Testing eight moments of two qubits

X, Y, Z are Pauli matrices. Does any state have these means?
  (a) ⟨X₁⟩ = −0.1, ⟨X₂⟩ = 0.8, ⟨Z₁⟩ = 0.8, ⟨Z₂⟩ = −0.1, ⟨X₁X₂⟩ = 0, ⟨Y₁Y₂⟩ = −0.6, ⟨Z₁X₂⟩ = 1, ⟨Z₁Z₂⟩ = 0
  (b) ⟨X₁⟩ = −0.1, ⟨X₂⟩ = −0.6, ⟨Z₁⟩ = 0.5, ⟨Z₂⟩ = 0, ⟨X₁X₂⟩ = −0.1, ⟨Y₁Y₂⟩ = 0.8, ⟨Z₁X₂⟩ = −1, ⟨Z₁Z₂⟩ = 0
  (c) ⟨X₁⟩ = −0.4, ⟨X₂⟩ = −0.4, ⟨Z₁⟩ = 0.5, ⟨Z₂⟩ = −0.3, ⟨X₁X₂⟩ = −0.2, ⟨Y₁Y₂⟩ = −0.8, ⟨Z₁X₂⟩ = −0.8, ⟨Z₁Z₂⟩ = 0.1
  (d) ⟨X₁⟩ = 0, ⟨X₂⟩ = 0, ⟨Z₁⟩ = 0.1, ⟨Z₂⟩ = −0.3, ⟨X₁X₂⟩ = 0.6, ⟨Y₁Y₂⟩ = −1, ⟨Z₁X₂⟩ = −0.8, ⟨Z₁Z₂⟩ = 0.6

(a) For A = x₁·Z₁ + x₂·iY₁ + x₃·X₁X₂ + x₄·iY₁X₂ + x₅·iX₁Y₂ with real x, every state has ⟨A†A⟩ = xᵀMx ≥ 0. Here Mᵢⱼ is the real part of ⟨Oᵢ†Oⱼ⟩, for the operators O in A:
  M₁₁ = 1; M₁₂ = ⟨X₁⟩; M₁₃ = 0; M₁₄ = ⟨X₁X₂⟩; M₁₅ = −⟨Y₁Y₂⟩
  M₂₂ = 1; M₂₃ = −⟨Z₁X₂⟩; M₂₄ = ⟨X₂⟩; M₂₅ = 0
  M₃₃ = 1; M₃₄ = −⟨Z₁⟩; M₃₅ = −⟨Z₂⟩
  M₄₄ = 1; M₄₅ = ⟨Z₁Z₂⟩
  M₅₅ = 1
With the given numbers, M = [[1, −0.1, 0, 0, 0.6], [−0.1, 1, −1, 0.8, 0], [0, −1, 1, −0.8, 0.1], [0, 0.8, −0.8, 1, 0], [0.6, 0, 0.1, 0, 1]]. No principal 2 × 2 minor is negative. Completing squares,
  10xᵀMx = (2/5)(4x₂ − 4x₃ + 5x₄)² + (1/10)(10x₁ − x₂ + 6x₅)² + (1/90)(−18x₂ + 18x₃ + 5x₅)² + (1/49590)(144x₂ + 551x₅)² − (571/1102)x₂².

The squared forms are independent, so a negative coefficient makes xᵀMx negative for some x, and no state has these means. For example, A = Z₁ + 3iY₁ + 3X₁X₂ − iX₁Y₂ demands 20 + 6⟨X₁⟩ + 2⟨Y₁Y₂⟩ − 18⟨Z₁X₂⟩ + 6⟨Z₂⟩ ≥ 0, but 20 + 6·(−0.1) + 2·(−0.6) − 18 + 6·(−0.1) = −0.4.

(b) With the given numbers, M = [[1, −0.1, 0, −0.1, −0.8], [−0.1, 1, 1, −0.6, 0], [0, 1, 1, −0.5, 0], [−0.1, −0.6, −0.5, 1, 0], [−0.8, 0, 0, 0, 1]]. Completing squares,
  10xᵀMx = (2/5)(−4x₁ + 5x₅)² + (5/2)(2x₂ + 2x₃ − x₄)² + (1/30)(−2x₁ − 2x₂ + 15x₄)² + (1/780)(52x₁ − 17x₂)² − (131/260)x₂².

No state has these means: A = Z₁ + 4iY₁ − 3X₁X₂ + iY₁X₂ + iX₁Y₂ demands 28 + 8⟨X₁⟩ + 2⟨X₁X₂⟩ − 2⟨Y₁Y₂⟩ + 24⟨Z₁X₂⟩ + 8⟨X₂⟩ + 6⟨Z₁⟩ + 6⟨Z₂⟩ + 2⟨Z₁Z₂⟩ ≥ 0, but 28 + 8·(−0.1) + 2·(−0.1) − 2·0.8 + 24·(−1) + 8·(−0.6) + 6·0.5 = −0.4.

(c) With the given numbers, M = [[1, −0.4, 0, −0.2, 0.8], [−0.4, 1, 0.8, −0.4, 0], [0, 0.8, 1, −0.5, 0.3], [−0.2, −0.4, −0.5, 1, 0.1], [0.8, 0, 0.3, 0.1, 1]]. Completing squares,
  10xᵀMx = (2/5)(5x₁ − 2x₂ − x₄ + 4x₅)² + (1/10)(8x₂ + 10x₃ − 5x₄ + 3x₅)² + (2/25)(5x₂ − 2x₄ + 2x₅)² + (17/350)(13x₄ + 7x₅)² − (10/7)x₄².

No state has these means: A = 4Z₁ + 2iY₁ + 2iY₁X₂ − 3iX₁Y₂ demands 33 + 16⟨X₁⟩ + 16⟨X₁X₂⟩ + 24⟨Y₁Y₂⟩ + 8⟨X₂⟩ − 12⟨Z₁Z₂⟩ ≥ 0, but 33 + 16·(−0.4) + 16·(−0.2) + 24·(−0.8) + 8·(−0.4) − 12·0.1 = −0.2.

(d) With the given numbers, M = [[1, 0, 0, 0.6, 1], [0, 1, 0.8, 0, 0], [0, 0.8, 1, −0.1, 0.3], [0.6, 0, −0.1, 1, 0.6], [1, 0, 0.3, 0.6, 1]]. Completing squares,
  10xᵀMx = (2/5)(5x₂ + 4x₃)² + (2/5)(5x₁ + 3x₄ + 5x₅)² + (1/160)(−5x₃ + 32x₄)² + (1/88160)(551x₃ + 480x₅)² − (1440/551)x₅².

No state has these means: A = 2Z₁ − iY₁ + X₁X₂ − 2iX₁Y₂ demands 10 − 4⟨X₁⟩ + 8⟨Y₁Y₂⟩ + 2⟨Z₁X₂⟩ + 4⟨Z₂⟩ ≥ 0, but 10 + 8·(−1) + 2·(−0.8) + 4·(−0.3) = −0.8.